Josephson-coupled rotors on a graph of five sites and six bonds

Each site has an angle θᵢ of period 2π, with Lᵢ = −i∂/∂θᵢ and θᵢⱼ = θᵢ − θⱼ. Enclose the lowest eigenvalue E₀ of
  (a) H = L₁² + L₂² + L₃² + 3L₄² + L₅² − 20 cos θ₁₂ − 60 cos θ₁₃ − 60 cos θ₂₃ − 60 cos θ₂₄ − 60 cos θ₃₄ − 20 cos θ₄₅
  (b) H = L₁² + 2L₂² + 2L₃² + 2L₄² + 3L₅² − 30 cos θ₁₂ − 30 cos θ₁₃ − 30 cos θ₂₃ − 60 cos θ₂₄ − 60 cos θ₃₄ − 60 cos θ₄₅
  (c) H = 2L₁² + L₂² + L₃² + 2L₄² + L₅² − 6 cos θ₁₂ − 6 cos θ₁₃ − 40 cos θ₂₃ − 40 cos θ₂₄ − 40 cos θ₃₄ − 6 cos θ₄₅
  (d) H = 2L₁² + L₂² + L₃² + 2L₄² + L₅² − 6 cos θ₁₂ − 6 cos θ₁₃ − 16 cos θ₂₃ − 6 cos θ₂₄ − 6 cos θ₃₄ − 16 cos θ₄₅

Bounds are rounded outwards (lower ones down, upper ones up). Percentages come from the rounded numbers as printed.

(a) For positive ψ, the least value of Hψ/ψ is a lower bound (Barta). Take ln ψ = cos θ₁₂ + (5/2) cos θ₁₃ + (5/2) cos θ₂₃ + (3/2) cos θ₂₄ + (3/2) cos θ₃₄ + cos θ₄₅. With aᵢⱼ for its coefficients and sᵢ = Σⱼ aᵢⱼ, Lᵢ²ψ/ψ = Σⱼ aᵢⱼ cos θᵢⱼ − (Σⱼ aᵢⱼ sin θᵢⱼ)², and by Cauchy–Schwarz the square is at most sᵢΣⱼ aᵢⱼ sin²θᵢⱼ. The sites have s = 7/2, 5, 13/2, 4, 1. For H = Σ CᵢLᵢ² − Σ Jᵢⱼ cos θᵢⱼ, a bond with cosine c then contributes at least −aᵢⱼ(Cᵢsᵢ + Cⱼsⱼ)(1 − c²) − [Jᵢⱼ − aᵢⱼ(Cᵢ + Cⱼ)]c:
  1–2: −(17/2)(1 − c²) − 18c ≥ −18, at c = 1
  1–3: −25(1 − c²) − 55c ≥ −55, at c = 1
  2–3: −(115/4)(1 − c²) − 55c ≥ −5065/92, at c = 22/23
  2–4: −(51/2)(1 − c²) − 54c ≥ −54, at c = 1
  3–4: −(111/4)(1 − c²) − 54c ≥ −7995/148, at c = 36/37
  4–5: −13(1 − c²) − 16c ≥ −233/13, at c = 8/13
Adding the minima, E₀ ≥ −253.9977.

For an upper bound, take cos¹⁶(θ₁₃/2) cos²⁰(θ₂₃/2) cos¹⁴(θ₂₄/2) cos⁶(θ₄₅/2). These bonds form a tree, so their angles are independent. A power n has ⟨cos θ⟩ = n/(n + 1), and adds n²/(8n − 4) to ⟨L²⟩ at each end. A bond outside the tree has the product of these means along its path, as the sines average to 0. So ⟨H⟩ = 2·(64/31) + 2·(100/39) + 4·(49/27) + 4·(9/11) − 20·(16/17)·(20/21) − 60·(16/17) − 60·(20/21) − 60·(14/15) − 60·(20/21)·(14/15) − 20·(6/7) ≤ −238.2275.

Hence −253.9977 ≤ E₀ ≤ −238.2275, a gap of 38% of the trial energy's height above the classical minimum (280 − 238.2275 = 41.7725).

(b) Take ln ψ = (3/2) cos θ₁₂ + (3/2) cos θ₁₃ + cos θ₂₃ + (3/2) cos θ₂₄ + (3/2) cos θ₃₄ + 2 cos θ₄₅. The sites have s = 3, 4, 4, 5, 2. The bonds give
  1–2, 1–3: −(33/2)(1 − c²) − (51/2)c ≥ −2319/88, at c = 17/22
  2–3: −16(1 − c²) − 26c ≥ −425/16, at c = 13/16
  2–4, 3–4: −27(1 − c²) − 54c ≥ −54, at c = 1
  4–5: −32(1 − c²) − 50c ≥ −1649/32, at c = 25/32
Adding the minima, E₀ ≥ −238.7983.

For an upper bound, take cos¹²(θ₁₂/2) cos¹⁴(θ₂₄/2) cos¹⁴(θ₃₄/2) cos⁸(θ₄₅/2). So ⟨H⟩ = 3·(36/23) + 4·(49/27) + 4·(49/27) + 5·(16/15) − 30·(12/13) − 30·(12/13)·(14/15)·(14/15) − 30·(14/15)·(14/15) − 60·(14/15) − 60·(14/15) − 60·(8/9) ≤ −218.7345.

Hence −238.7983 ≤ E₀ ≤ −218.7345, a gap of 39% of the trial energy's height above the classical minimum (270 − 218.7345 = 51.2655).

(c) Take ln ψ = (1/2) cos θ₁₂ + (1/2) cos θ₁₃ + 2 cos θ₂₃ + (3/2) cos θ₂₄ + (3/2) cos θ₃₄ + (1/2) cos θ₄₅. The sites have s = 1, 4, 4, 7/2, 1/2. The bonds give
  1–2, 1–3: −3(1 − c²) − (9/2)c ≥ −75/16, at c = 3/4
  2–3: −16(1 − c²) − 36c ≥ −36, at c = 1
  2–4, 3–4: −(33/2)(1 − c²) − (71/2)c ≥ −71/2, at c = 1
  4–5: −(15/4)(1 − c²) − (9/2)c ≥ −51/10, at c = 3/5
Adding the minima, E₀ ≥ −121.475.

For an upper bound, take cos⁴(θ₁₂/2) cos¹⁸(θ₂₃/2) cos¹⁴(θ₂₄/2) cos⁴(θ₄₅/2). So ⟨H⟩ = 3·(4/7) + 2·(81/35) + 3·(49/27) + 3·(4/7) − 6·(4/5) − 6·(4/5)·(18/19) − 40·(18/19) − 40·(14/15) − 40·(18/19)·(14/15) − 6·(4/5) ≤ −111.2422.

Hence −121.475 ≤ E₀ ≤ −111.2422, a gap of 38% of the trial energy's height above the classical minimum (138 − 111.2422 = 26.7578).

(d) Take ln ψ = (1/2) cos θ₁₂ + (1/2) cos θ₁₃ + (3/2) cos θ₂₃ + (1/2) cos θ₂₄ + (1/2) cos θ₃₄ + cos θ₄₅. The sites have s = 1, 5/2, 5/2, 2, 1. The bonds give
  1–2, 1–3: −(9/4)(1 − c²) − (9/2)c ≥ −9/2, at c = 1
  2–3: −(15/2)(1 − c²) − 13c ≥ −197/15, at c = 13/15
  2–4, 3–4: −(13/4)(1 − c²) − (9/2)c ≥ −125/26, at c = 9/13
  4–5: −5(1 − c²) − 13c ≥ −13, at c = 1
Adding the minima, E₀ ≥ −8726/195 ≥ −44.7488.

For an upper bound, take cos⁴(θ₁₂/2) cos¹⁰(θ₂₃/2) cos⁴(θ₂₄/2) cos⁶(θ₄₅/2). So ⟨H⟩ = 3·(4/7) + 2·(25/19) + 3·(4/7) + 3·(9/11) − 6·(4/5) − 6·(4/5)·(10/11) − 16·(10/11) − 6·(4/5) − 6·(10/11)·(4/5) − 16·(6/7) ≤ −38.0723.

Hence −44.7488 ≤ E₀ ≤ −38.0723, a gap of 37% of the trial energy's height above the classical minimum (56 − 38.0723 = 17.9277).